The dipole moment μ_z of cyanogen chloride from density matrices under an energy cap

Cyanogen chloride, ClCN, is linear, in the order Cl–C–N along z. It has Cl–C = 1.64 Å and C–N = 1.16 Å. Ĥ is the Coulomb Hamiltonian of 10 electrons (20 more are frozen) in 9 orbitals: 2π⁴ 9σ² 3π⁴ of Hartree–Fock (RHF) in cc-pVDZ, and the 4 virtual combinations closest to the STO-3G space. Its rounded integrals define a finite-basis problem, not the continuum one. Energies are in mEh, with totals counted from E(RHF) = −551.789 Eh. The Fock levels are 2π −596 (61% on Cl), 9σ −585 (88% on N), 3π −465 (42% on N), 10σ 271 (49% on C), 4π 288 (51% on C) and 11σ 1151 (52% on C). Percentages are uncertified weights of orbitals on atoms and, below, of vectors in excitations i → a of the RHF determinant (only the largest are listed).

ψ is the lowest of 1386 ¹A₁ states (in C₂v), and A is the dipole moment μ_z, Σqz over all charges q, about the centre of nuclear charge (in D). Operators are projected on these states. Enclose ⟨A⟩ in ψ by semidefinite programs over the 504 elements of the one- and two-electron density matrices, given the electron number N, the spin S and an upper bound U on the energy. Bounds are rounded outwards. Widths are taken from the printed bounds; other table entries, intermediate steps and diagnostics use unrounded values.

The one-electron matrix of A has the rounded eigenvalues −9.86, −8.71 (×2), −5.33, −3.15 (×2), 1.68, 4.67 (×2), and the frozen electrons add 22.16. Filling the unrounded ones from either end with 5 pairs gives A₋ = −49.4 ≤ A ≤ A₊ = 31.6. Shell by shell, RHF gives 22.163 (frozen electrons) + 4×0.867 (2π) − 2×8.908 (9σ) − 4×2.667 (3π) ≈ −2.85. Every state has ⟨O†O⟩ ≥ 0 for O ~ aa (D), a†a† (Q) and a†a (G), and ⟨O†O + OO†⟩ ≥ 0 for aaa (T1) and a†aa (T2). For O ~ a†a that keep its spin and spatial symmetry, the eigenstate ψ also obeys 9 Brillouin equations ⟨[Ĥ, O]⟩ = 0 (B) and, being the lowest, stability, ⟨[O†, [Ĥ, O]]⟩ ≥ 0 (St). So ⟨A⟩ lies between the extremes of A over all density matrices that pass these tests and have ⟨Ĥ⟩ ≤ U; no gap is needed. With U = −98.63, from full CI, verified dual solutions give these intervals, whose widths are in units of 0.266, the distance from RHF's −2.853 to the uncertified true −2.587:
conditions | largest block | seconds | energy ≥ | ⟨A⟩ | width
D and occupations ≤ 2 | 18 | 0.17 | −6083 | [−38.4, 26.3] | 240
DQ | 18 | 0.30 | −681 | [−16.7, 11.5] | 110
DQG | 27 | 0.59 | −106.7 | [−3.9, −1.3] | 9.8
DQG + B | 27 | 0.56 | −106.7 | [−3.04, −2.16] | 3.3
DQG + T1 + T2 | 189 | 19 | −99.43 | [−2.99, −2.19] | 3.0
DQG + T1 + T2 + B | 189 | 16 | −99.43 | [−2.70, −2.48] | 0.83

B removes 66% of the DQG width. It cannot raise the energy bound, since the relaxed set is closed under orbital rotations. T1 and T2 take the distance from that bound to U from 8.07 to 0.8, for which a square-root law predicts a width of 2.6×√(0.8/8.07) ≈ 0.82; it is 0.8. Keeping occupations between 0 and 2, DQG + B gives [−3.2, −1.9] without D, [−3.5, −1.9] without Q and [−15.5, 9.0] without G.

On states of this N and S, with the squares O†O sorted by O's spin, the DQG certificates read, with rounded multipliers, A + 3.9 ⪰ 0.0831(U − Ĥ) + squares, whose mean in ψ includes 70% from singlet G, 13% from triplet G and 6.7% from singlet Q; and −1.3 − A ⪰ 0.0784(U − Ĥ) + squares, whose mean in ψ includes 72% from singlet G, 11% from triplet G and 6.3% from singlet Q. DQG's extreme one-electron density matrices (uncertified) differ most in:
element | of A | at the minimum | in ψ | at the maximum
3π–4π | 3.24 | −0.082 | −0.002 | 0.061
9σ–10σ | 1.96 | −0.012 | 0.034 | 0.118
2π–4π | 0.27 | 0.037 | 0.001 | −0.008
9σ | −8.91 | 1.983 | 1.984 | 1.968
The minimum has |⟨[Ĥ, O]⟩| = 160 for the rotation of 3π into 4π, and a violated doublet T2 condition, led by a†(9σ) a(9σ) a(4π). The maximum has |⟨[Ĥ, O]⟩| = 150 for the rotation of 3π into 4π, and a violated doublet T2 condition, led by a†(9σ) a(9σ) a(4π).

Looser caps give these intervals, beside the extremes over genuine states under the same cap:
cap U | all ¹A₁ states (uncertified) | DQG | DQG + B | DQG + B + St
none | – | [−49.4, 31.6] | [−47.7, 26.8] | [−25.0, 12.6]
0 (RHF) | [−7.4, 1.9] | [−7.7, 2.2] | [−5.0, −0.5] | [−5.0, −0.5]
−92.9 (CISD) | [−3.7, −1.5] | [−4.3, −0.9] | [−3.2, −2.0] | [−3.2, −2.0]
−98.63 (full CI) | [−2.630, −2.545] | [−3.9, −1.3] | [−3.04, −2.16] | [−3.04, −2.16]

Under the RHF and CISD caps, DQG + B gives a narrower interval than perfect knowledge of which density matrices belong to states would. With no cap, B and St leave 46% of DQG's interval, and B alone 92%. The RHF value, −2.853, is first excluded by DQG + T1 + T2 + B, and that proves that correlation in this space raises ⟨A⟩ by 0.15 to 0.38 D. ⟨A⟩ is negative, as DQG is the first to prove, so that the N end is the negative one.